Temple's bound with a proved gap for an open chain of 11 sites in the Hubbard model

The 11 sites have one orbital each, and the 10 bonds are 1–2–…–11. The Hamiltonian is H = −t Σ hᵢⱼ + U Σ nᵢ↑nᵢ↓, where hᵢⱼ = Σσ (c†ᵢσ cⱼσ + h.c.) hops along a bond. Here t = 1 and U = 4, so energies are in units of t.

With four electrons and total spin 0, this finite lattice model has 1,210 multiplets, with energies E₀ ≤ E₁ ≤ …. We bound E₀ from both sides, using only products of the Hamiltonian with vectors.

Bounds are rounded outwards: lower ones (including Temple's ρ) down, and upper ones (the mean energies) up. Differences and percentages come from the printed numbers.

Temple's inequality says that a state with mean energy m and variance σ² gives E₀ ≥ m − σ²/(ρ − m), provided that m < ρ ≤ E₁. It follows from ⟨(H − E₀)(H − ρ)⟩ ≥ 0. A Ritz value for E₁ is an upper bound, so it can't serve as ρ. But the repulsion is positive, so no level Eⱼ falls as U grows, and at U = 0 all are known. The one-electron levels are ±1.93185, ±1.73205, ±1.41421, ±1, ±0.51764 and 0. Listing their occupations from the lowest up, the free singlets begin:

level | occupations | energy
E₀ | 22 | −7.32780
E₁ | 211 | −7.00996
E₂ | 121 | −6.81016
E₃ | 202 | −6.69212
E₄ | 2101 | −6.59575
E₅ | 112 | −6.49232
E₆ | 1201 | −6.39595
E₇ | 022 | −6.29252
E₈ | 2011 | −6.27791
E₉ | 21001 | −6.11339
E₁₀–E₁₁ | 1111 | −6.07811
E₁₂ | 12001 | −5.91359

The free E₁ gives ρ = −7.010, but at U = 4 the best trial state has m = −6.547772, which is above it. So start from E₁₂ ≥ −5.914 and raise U in steps, with the start and the steps planned from the numerical low spectrum up to the final U. Eⱼ ≥ x means that at most j levels lie below x, so finding i of them in a window under x leaves at most j − i below the window, there and at all larger U. Residuals verify each value to 10⁻⁴ (0.04 s in all, without the planning).

U | known | eigenvalues found below that | conclusion
0.3 | E₁₂ ≥ −5.914 | −5.9381, −5.9386, −5.9808 | E₉ ≥ −5.981
0.7 | E₉ ≥ −5.981 | −6.0020, −6.0403 | E₇ ≥ −6.041
1.05 | E₇ ≥ −6.041 | −6.0445, −6.1006, −6.1928 | E₄ ≥ −6.193
1.5 | E₄ ≥ −6.193 | −6.2057 | E₃ ≥ −6.206
3.2 | E₃ ≥ −6.206 | −6.2173 | E₂ ≥ −6.218
4 | E₂ ≥ −6.218 | −6.2300 | E₁ ≥ −6.231

So ρ = −6.231 is valid at U = 4, whereas such a chain from E₉ or E₁₀ is estimated to end near −6.47 or −6.45. The trial states are Lanczos vectors grown from the free ground singlet, which has Σ⟨nᵢ↑nᵢ↓⟩ = 2×0.00279 + 3×0.02778 + 4×0.06250 + 2×0.03888 = 0.41668, and so m ≈ −7.32780 + 4×0.41668. The tridiagonal matrix begins with −5.66, 1.23, 3.09, 3.77, 1.37 on its diagonal and 2.25, 3.06, 6.40, 3.32 beside it. Lehmann's bound is Temple's for the vector of the same Krylov space that makes it highest. Widths are shares of the 0.887 that m gains in all.

Lanczos steps | m ≥ E₀ | σ² | ρ − m | Temple | width | Lehmann | width
0 | −5.661 | 5.06 | −0.570 | no bound | – | no bound | –
1 | −6.329 | 0.760 | 0.098 | −14.1 | 876% | −13.6 | 820%
2 | −6.4193 | 0.429 | 0.1883 | −8.70 | 257% | −7.92 | 169%
3 | −6.495 | 0.148 | 0.264 | −7.06 | 64% | −6.87 | 42%
4 | −6.520 | 0.0824 | 0.289 | −6.81 | 33% | −6.68 | 18%
6 | −6.5419 | 0.0166 | 0.3109 | −6.596 | 6.1% | −6.569 | 3.1%
8 | −6.5462 | 0.00358 | 0.3152 | −6.558 | 1.3% | −6.5518 | 0.63%
10 | −6.54726 | 0.00113 | 0.31626 | −6.5509 | 0.41% | −6.5488 | 0.17%
12 | −6.5475779 | 0.000308 | 0.3165779 | −6.54856 | 0.11% | −6.54799 | 0.046%
15 | −6.5477086 | 0.000124 | 0.3167086 | −6.54811 | 0.045% | −6.547791 | 0.0093%
20 | −6.547772 | 0.0000074 | 0.316772 | −6.547796 | 0.0027% | −6.547775 | 0.00034%

Taking E₀ ≈ −6.547772, after four steps the upper bound is off by 0.028 and Temple's by 0.26. The inequality allows the admixed states to sit at ρ, 0.317 above E₀, while their typical excitation energy σ²/(m − E₀) is 0.0824/0.028 ≈ 2.9. Temple's last bound is −6.547796, and Lehmann's best gives −6.547775 ≤ E₀ ≤ −6.547772. This singlet is nondegenerate, with the next at least 0.316772 higher.